The cost of spin 15 in Sb²¹⁺

In atomic units and in the continuum, 30 electrons around a fixed charge 51 have H = Σ (pᵢ²/2 − 51/rᵢ) + Σ 1/rᵢⱼ, with 435 pairs. E is the lowest energy, and E′ the lowest with 30 spins up and 0 down (total spin 15). Bound Δ = E′ − E.

Final and intermediate bounds are rounded outwards (lower ones down, upper ones up), with their coefficients rounded in the safe direction. The percentage comes from the printed numbers.

1. Bare shells. Each spin has n² places at −2601/(2n²). Freely filled, the shells hold 2, 8, 18, 2. At spin 15 they hold 1, 4, 9, 16 up. Without repulsion,
E ≥ −(2601/2)·(2 + 8/4 + 18/9 + 2/16) = −127449/16 ≥ −7966,
E′ ≥ −(2601/2)·(1 + 4/4 + 9/9 + 16/16) = −5202.

2. Screened shells. Let v = δ/(e^(δr) − 1). Lowering the centrifugal 1/r² to v² + δv makes −51v solvable (Eckart), with levels −(51/n − nδ/2)²/2 for all ℓ < n. Once n²δ ≥ 102 a level counts as 0, which is higher. The two fillings give at least
S = −(51 − δ/2)² − 4(51/2 − δ)² − 9(17 − 3δ/2)² = −7803 + 714δ − 49δ²/2, if δ ≥ 51/8, which unbinds n = 4 and leaves 2 of the 30 at zero energy;
S′ = −(1/2)(51 − δ/2)² − 2(51/2 − δ)² − (9/2)(17 − 3δ/2)² − 8(51/4 − 2δ)² = −5202 + 765δ − 177δ²/4.
A cloud with potential Q(1/r − v) turns p²/2 − 51/r into Q/51 of the screened operator plus 1 − Q/51 of the bare one, and each is filled separately.

3. Onsager's inequality. The kernel (1 − e^(−μr))/r < 1/r is positive definite, and completing its square about a potential u(r)/r with u(0) = 0 gives Σ 1/rᵢⱼ ≥ Σ u(rᵢ)/rᵢ − ½∫(u′² + u″²/μ²)dr − 15μ. For u = Q(1 − rv) the integral term is Q²(δ + δ³/(5μ²))(15 − π²)/36, and (15 − π²)/36 < 1/7. The rows show each energy's best Q from a scan of integers, and one other.
Q = 30, μ = 1.5δ: E ≥ (10/17)S − (7/17)·7966 − (900/7 + 900/(35·1.5²) + 30·1.5/2)δ ≥ −7871 + 257.5δ − 14.42δ², at least −6722 for δ = 8.9.
Q = 33, μ = 1.6δ: E ≥ (11/17)S − (6/17)·7966 − (1089/7 + 1089/(35·1.6²) + 30·1.6/2)δ ≥ −7861 + 270.2δ − 15.86δ², at least −6711 for δ = 8.5.
Q = 30, μ = 1.5δ: E′ ≥ (10/17)S′ − (7/17)·5202 − (900/7 + 900/(35·1.5²) + 30·1.5/2)δ ≥ −5202 + 287.5δ − 26.03δ², at least −4409 for δ = 5.5.
Q = 34, μ = 1.6δ: E′ ≥ (2/3)S′ − (1/3)·5202 − (1156/7 + 1156/(35·1.6²) + 30·1.6/2)δ ≥ −5202 + 307.9δ − 29.5δ², at least −4399 for δ = 5.2.

4. Trial states. For this bound, take the fillings 1s² 2p⁶ 2s² 3d¹⁰ 3s² 3p⁶ 4f² and 1s¹ 2p³ 2s¹ 3d⁵ 3s¹ 3p³ 4f⁷ 4s¹ 4p³ 4d⁵, which needn't be the atom's own. Average over determinants and drop exchange. By Newton's theorem each pair repels by at most ⟨1/r⟩ of its later member, so each subshell sees a point charge Z* and can be hydrogenic. Within a nodeless one there is a further factor 1 − C(4n, 2n)/16ⁿ, at most 5/8 for 1s, 0.73 for 2p, 0.78 for 3d and 0.81 for 4f. Some combination of hydrogenic 3d and 4d is orthogonal to the 3d already chosen, and serves as 4d with energy at most −Z*²/32; likewise for 2s, 3s, 3p, 4s and 4p.
1s²: Z* = 51 − 5/16 = 50.6875, energy −2·50.6875²/2 ≤ −2569
2p⁶: Z* = 51 − 2 − 2.5·0.73 = 47.175, energy −6·47.175²/8 ≤ −1669
2s²: Z* = 51 − 8 − 0.5 = 42.5, energy −2·42.5²/8 ≤ −451
3d¹⁰: Z* = 51 − 10 − 4.5·0.78 = 37.49, energy −10·37.49²/18 ≤ −780
3s²: Z* = 51 − 20 − 0.5 = 30.5, energy −2·30.5²/18 ≤ −103
3p⁶: Z* = 51 − 22 − 2.5 = 26.5, energy −6·26.5²/18 ≤ −234
4f²: Z* = 51 − 28 − 0.5·0.81 = 22.595, energy −2·22.595²/32 ≤ −31
The sum gives E ≤ −5837.
1s¹ (1↑, 0↓): Z* = 51, energy −51²/2 ≤ −1300
2p³ (3↑, 0↓): Z* = 51 − 1 − 0.73 = 49.27, energy −3·49.27²/8 ≤ −910
2s¹ (1↑, 0↓): Z* = 51 − 4 = 47, energy −47²/8 ≤ −276
3d⁵ (5↑, 0↓): Z* = 51 − 5 − 2·0.78 = 44.44, energy −5·44.44²/18 ≤ −548
3s¹ (1↑, 0↓): Z* = 51 − 10 = 41, energy −41²/18 ≤ −93
3p³ (3↑, 0↓): Z* = 51 − 11 − 1 = 39, energy −3·39²/18 ≤ −253
4f⁷ (7↑, 0↓): Z* = 51 − 14 − 3·0.81 = 34.57, energy −7·34.57²/32 ≤ −261
4s¹ (1↑, 0↓): Z* = 51 − 21 = 30, energy −30²/32 ≤ −28
4p³ (3↑, 0↓): Z* = 51 − 22 − 1 = 28, energy −3·28²/32 ≤ −73
4d⁵ (5↑, 0↓): Z* = 51 − 25 − 2 = 24, energy −5·24²/32 = −90
The sum gives E′ ≤ −3832.

Result: Δ ≥ 5837 − 4399 = 1438 and Δ ≤ 6711 − 3832 = 2879. So the ground state of Sb²¹⁺ has spin at most 14. The bare shells already prove this, with Δ ≥ 635. The interval from 1438 to 2879 is 52.1% as wide as the bare value of Δ, which step 1 puts at 7966 − 5202 = 2764. A numerical mean field gives −6125 and −4041, so Δ ≈ 2084 (uncertified).